Local energies of the spin-(½, 3/2) Ising chain with a field along x

Each cell n ∈ ℤ has spins aₙ and bₙ of lengths ½ and 3/2 (ħ = 1), and

H = Σₙ [aᶻₙbᶻₙ + bᶻₙaᶻₙ₊₁ − 0.75 (aˣₙ + bˣₙ)].

Bound the ground-state energy per cell, e, by Barta's inequality with Jastrow functions.

Bounds are rounded outwards (lower ones down, upper ones and ⟨H⟩ up), but a fraction's decimal after ≈ is rounded to the nearest. Gaps come from the printed bounds.

No off-diagonal element in the z basis is positive. The ground state is then nonnegative, so for any ψ > 0, e is an average of the local energy Hψ/ψ per cell over configurations, and at least its minimum. For spins of length s and z component m, put ψ = φ Π √binomial(2s, s + m). A step from m to m ± 1 then contributes s ∓ m in place of a square root. A pattern lists the sites in the order a₁, b₁, a₂, … and repeats. Single and double arrows are m = ±½ and ±3/2.

For φ = 1 the local energy is 0 on ↑⇑, −1 on ↑↑, −2 on ↑↓, −3 on ↑⇓ and −2.5 on ↑↓↑⇓, and a search of all patterns finds nothing lower than −3.

For φ = Πₙ u^((bᶻₙ)²), lowering aᶻₙ multiplies φ by 1; lowering bᶻₙ, by u^(−2bᶻₙ + 1) (with the values before the move).

pattern | local energy | at u = 7/5
↑⇑ | 1.125 − 1.125u⁻² | 0.5510
↑↑ | −0.625 − 0.375u² | −1.3600
↑↓ | −1.625 − 0.375u² | −2.3600
↑⇓ | −1.875 − 1.125u⁻² | −2.4490
↑↓↑⇓ | −1.75 − 0.5625u⁻² − 0.1875u² | −2.4045

Each piece of the local energy depends on at most two consecutive spins, so a configuration is a path through overlapping words, and the lowest is a cycle. The table shows a few, including the lowest from a search of them all, the pattern ↑⇓, so e ≥ −120/49 ≈ −2.4490.

For φ = Πₙ u^(2 (aᶻₙbᶻₙ + bᶻₙaᶻₙ₊₁)) v^((bᶻₙ)²), lowering aᶻₙ multiplies φ by u^(−2bᶻₙ₋₁ − 2bᶻₙ); lowering bᶻₙ, by u^(−2aᶻₙ − 2aᶻₙ₊₁) v^(−2bᶻₙ + 1).

pattern | local energy | at u = 19/25, v = 7/6
↑⇑ | 1.5 − 0.375u⁻⁶ − 1.125u⁻²v⁻² | −1.8770
↑↑ | 0.5 − 1.125u⁻² − 0.375u²v² | −1.7425
↑↓ | −0.5 − 0.375u⁻²v² − 1.125u² | −2.0335
↑⇓ | −1.5 − 1.125u²v⁻² − 0.375u⁶ | −2.0497
↑↓↑⇓ | −1 − 0.1875u⁻²v² − 0.5625u²v⁻² − 0.375(u² + u⁴) | −2.0223

With words of three spins, the search finds no cycle below the pattern ↑⇓, so e ≥ −2.0497.

A matrix-product state of bond dimension 16 gives e ≤ −1.9385. Each row below optimizes one factor for every product of z components of its type and of even degree. Distances count places in the order above. The factors printed above were simplified, so a row of the same type can do better. A gap is the distance to −1.9385 as a fraction of |e| ≈ 1.9385.

products | factors | e ≥ | gap | some lowest patterns | ⟨H⟩ in ψ | time
one site | 1 | −2.412 | 24% | ↑↓, ↓⇑ | −1.316 | 0.01 s
pairs, distance ≤ 1 | 3 | −2.037 | 5.1% | ↑⇑, ↑↓, ↓⇑ | −1.813 | 0.01 s
pairs, distance ≤ 2 | 5 | −2.009 | 3.6% | ↑⇑, ↓⇑, ↑↓↑⇓ | −1.839 | 0.02 s
pairs, distance ≤ 3 | 7 | −2.007 | 3.5% | ↓⇑, ↑⇑↓⇑, ↑↓↑⇓ | −1.839 | 0.04 s
pairs, distance ≤ 4 | 9 | −1.998 | 3.1% | ↑⇑, ↑⇑↓⇑, ↑↓↑⇓ | not computed | 0.3 s
degree ≤ 4, distance ≤ 2 | 13 | −1.960 | 1.1% | ↑↓, ↑⇓, ↓⇑ | −1.876 | 0.2 s
degree ≤ 4, distance ≤ 3 | 25 | −1.956 | 0.90% | ↑⇑, ↑↓, ↑⇓ | −1.893 | 0.7 s

So local energies and that state give −1.956 ≤ e ≤ −1.9385. The lower bound comes from the optimized factors of the row “degree ≤ 4, distance ≤ 3”, by a separate certificate that is not printed. For comparison, locally translation-invariant density matrices on five spins give e ≥ −1.9428 (0.3 s), a gap of 0.0043, which is 4.1 times narrower than the 0.0175 of local energies. Altogether, with those density matrices, −1.9428 ≤ e ≤ −1.9385.